Frustrating spins 3/2 and 2 on an offset stack of two triangles

Sites 1, 4, 5, 6 have spin s = 3/2; sites 2, 3 have spin s = 2. H = Σ J Sᵢ·Sⱼ over 9 bonds:
J = 1 on 2–4, 3–4, 4–5, 4–6
J = −1 on 1–2
J = x on 1–3, 2–3, 3–5, 5–6
As x rises from 0, bound the first point x* at which the ground state's total spin changes.

Bounds are rounded outwards (lower ones down, upper ones up), and the intercepts and slopes of the states' lines are rounded up. Percentages come from the printed bounds.

Write H = A + xB. For x ≤ 0, Lieb–Mattis applies to the sublattices {1,2,3,5,6} and {4}, of spins 3×3/2 + 2×2 = 17/2 and 3/2, so S = 7. Let E be the lowest energy with S = 7, and F that of the other 10 sectors. Certified diagonalization (<0.1 s) gives, at x = 0:
S | multiplets | energy ≥ | slope ⟨B⟩ ≤
3 | 160 | −11.301 | 1.067
4 | 140 | −12.218 | 3.267
5 | 104 | −13.136 | 5.847
6 | 66 | −14.044 | 8.817
7 | 35 | −14.936 | 12.185
8 | 15 | −8.423 | 12.170
9 | 5 | −0.948 | 12.194
10 | 1 | 7.499 | 12.251
The 3 sectors left out have energy ≥ −10.410.

Split B into solvable pieces, with S(…) summing spins:
  S₃·S(1,2,5) ≥ −2×(5 + 1) = −12
  S₅·S₆ ≥ −(3/2)×(3/2 + 1) = −3.75
So B ≥ −12 − 3.75 = −15.75. By Weyl, F ≥ −14.044 − 15.75x while E's state at x = 0 gives E ≤ −14.935 + 12.185x, so x* ≥ 0.891/27.935 ≥ 0.0318.

E and F are concave, so they lie above their chords and below their states' lines ⟨A⟩ + x⟨B⟩. The spin holds while one of E's lines is under F's chords, and has changed once one of F's lines is under E's chords. A coarse scan first finds the spin changed at x = 0.5, so start there.
x = 0.5: E ≥ −8.86 with line −14.902 + 12.087x, and F ≥ −14.58 (S = 3) with line −9.534 − 10.09x.
  −14.935 + 12.185x minus F's chord is −0.891 at 0 and 5.7375 at 0.5, so x* ≥ 0.5×0.891/6.6285 ≥ 0.067.
  −9.534 − 10.09x minus E's chord is 5.402 at 0 and −5.719 at 0.5, so x* ≤ 0.5×5.402/11.121 ≤ 0.25.
x = 0.2: E ≥ −12.5 with line −14.932 + 12.165x, and F ≥ −12.69 (S = 6) with line −13.784 + 5.473x.
  −14.932 + 12.165x minus F's chord is −0.888 at 0 and 0.191 at 0.2, so x* ≥ 0.2×0.888/1.079 ≥ 0.1645.
  −13.784 + 5.473x minus E's chord is 1.152 at 0 and −0.1894 at 0.2, so x* ≤ 0.2×1.152/1.3414 ≤ 0.1718.
x = 0.17: E ≥ −12.8649 with line −14.9335 + 12.1688x, and F ≥ −12.8567 (S = 6) with line −13.82 + 5.6669x.
  [0, 0.17] is safe: at worst, at 0.17, −12.864 < −12.857.
  −14.9335 + 12.1688x minus F's chord is −0.008104 at 0.17 and 0.19026 at 0.2, so x* ≥ 0.17 + 0.03×0.008104/0.198364 ≥ 0.1712.
  −13.82 + 5.6669x minus E's chord is 0.008273 at 0.17 and −0.18662 at 0.2, so x* ≤ 0.17 + 0.03×0.008273/0.194893 ≤ 0.1713.

So 0.1712 ≤ x* ≤ 0.1713. The width is 0.058% of the lower end, and Weyl's bound reached 19% of that end. To first order in x, S = 6 would cross at (−14.044 + 14.936)/(12.185 − 8.817) ≈ 0.265. Classical spins start to cant near 0.170. Further diagonalization finds a ground state with S = 6 at x = 0.172; S = 3 at x = 0.5; S = 2 at x = 1; S = 1 at x = 1.5, 2 and 3; S = 0 at x = 5 and 10.